Ground state of a quantum tree with five Dirichlet ends

The wires are DE, EF, EG, GI, HJ, DO, HO, KO of length 1; AB, BC, BD, EH, IK, IL, GO, KO of length 4. On each, the Hamiltonian is −d²/dx². At an end marked O, ψ = 0. At the vertices A to L, ψ is continuous and its outgoing slopes add up to zero. Bound the lowest level λ₁.

Bounds are rounded outwards (lower ones down, upper ones up), and the tabulated energies are rounded up. Gaps come from the printed bounds.

The total length is 40, and cutting AB, BC, BD, EF, HJ or IL would isolate a part from O, so rearrangement onto an interval with one free end gives λ₁ ≥ π²/6400 ≥ 0.00154.

The torsion function w solves −w″ = 1. Its vertex values, named after the vertices, obey Σ(own − neighbour's)/ℓ = Σℓ/2, summed over a vertex's wires, of lengths ℓ:

A − B = 8
−A + 3B − C − D = 24
−B + C = 8
−B + 9D − 4E = 12
−4D + 13E − 4F − 4G − H = 14
−2E + 2F = 1
−4E + 9G − 4I = 12
−E + 9H − 4J = 12
−4G + 6I − K − L = 18
−2H + 2J = 1
−I + 6K = 18
−I + L = 8

So (A, B, C, D, E, F, G, H, I, J, K, L) = (41645, 36381, 41645, 10061, 11568, 11897, 12296, 4156, 14124, 4485, 4328, 19388)/658.

wire | ℓ | w, with x from the first end | maximum | ∫w | ∫w²
AB | 4 | 41645/658 − x²/2 | 63.29 at A | 242.5 | 14723.6
BC | 4 | 36381/658 + 4x − x²/2 | 63.29 at C | 242.5 | 14723.6
BD | 4 | 36381/658 − 8x − x²/2 | 55.29 at B | 146.5 | 5899.9
DE | 1 | 10061/658 + 918x/329 − x²/2 | 17.58 at E | 16.5 | 273.3
EF | 1 | 5784/329 + x − x²/2 | 18.08 at F | 17.9 | 320.9
EG | 1 | 5784/329 + 151x/94 − x²/2 | 18.69 at G | 18.2 | 332.0
EH | 4 | 5784/329 − 537x/658 − x²/2 | 17.58 at E | 53.1 | 749.3
GI | 1 | 6148/329 + 2157x/658 − x²/2 | 21.47 at I | 20.2 | 407.0
HJ | 1 | 2078/329 + x − x²/2 | 6.816 at J | 6.6 | 44.2
IK | 4 | 7062/329 − 1133x/658 − x²/2 | 21.47 at I | 61.4 | 1018.4
IL | 4 | 7062/329 + 4x − x²/2 | 29.47 at L | 107.2 | 2895.4
DO | 1 | 10061/658 − 4866x/329 − x²/2 | 15.29 at D | 7.7 | 79.2
GO | 4 | 6148/329 − 879x/329 − x²/2 | 18.69 at G | 42.7 | 573.8
HO | 1 | 2078/329 − 3827x/658 − x²/2 | 6.316 at H | 3.2 | 13.8
KO | 1 | 2164/329 − 3999x/658 − x²/2 | 6.578 at K | 3.4 | 15.0
KO | 4 | 2164/329 + 117x/329 − x²/2 | 6.641 at x = 117/329 | 18.5 | 101.3

For a positive function, the least value of −w″/w is a lower bound (Barta), so λ₁ ≥ 1/max w ≥ 0.01580. As a trial state, w gives λ₁ ≤ ∫w/∫w² ≈ 1008/42171, at most 0.02391.

Grounding one more vertex (ψ = 0 there) gives a lowest level of at most λ₂. The new torsion function peaks at 28.93 for A, 26.07 for B, 28.93 for C, 48 for D, 109/2 for E, 58.76 for F, 1965/34 for G, 62.54 for H, 59.49 for I, 62.92 for J, 62.84 for K and 61.77 for L. With B grounded it has A = 8, C = 8, D = 3414/521, E = 12237/1042, F = 6379/521, G = 7598/521, H = 5365/1042, I = 9414/521, J = 2943/521, K = 3132/521, L = 13582/521 and peaks at L, so Barta gives λ₂ ≥ 0.0383.

With more digits, the energy of w is 1008.22/42170.9 ≈ 0.02391, and its variance is 40/42170.9 − 0.02391² ≈ 0.000377. Temple's bound is 0.02391 − 0.000377/(0.0383 − 0.02391), which leaves nothing. Each further step solves −v″ = w and replaces w by v. The table gives its energy and variance, and Temple's bound both with λ₂ ≥ 0.0383 and with λ₂ ≥ 0.0609, which an exact count of levels proves.

step | upper | variance | lower, with 0.0383 | with 0.0609 | smaller gap/upper | time so far
1 | 0.02391 | 0.000377 | no bound | 0.01371 | 43% | <1 ms
2 | 0.02001 | 1.71×10⁻⁵ | 0.01907 | 0.01959 | 2.1% | 2 ms
3 | 0.0196605 | 1.65×10⁻⁶ | 0.019571 | 0.019620 | 0.21% | 5 ms
4 | 0.0196248 | 1.7×10⁻⁷ | 0.0196156 | 0.0196206 | 0.021% | 7 ms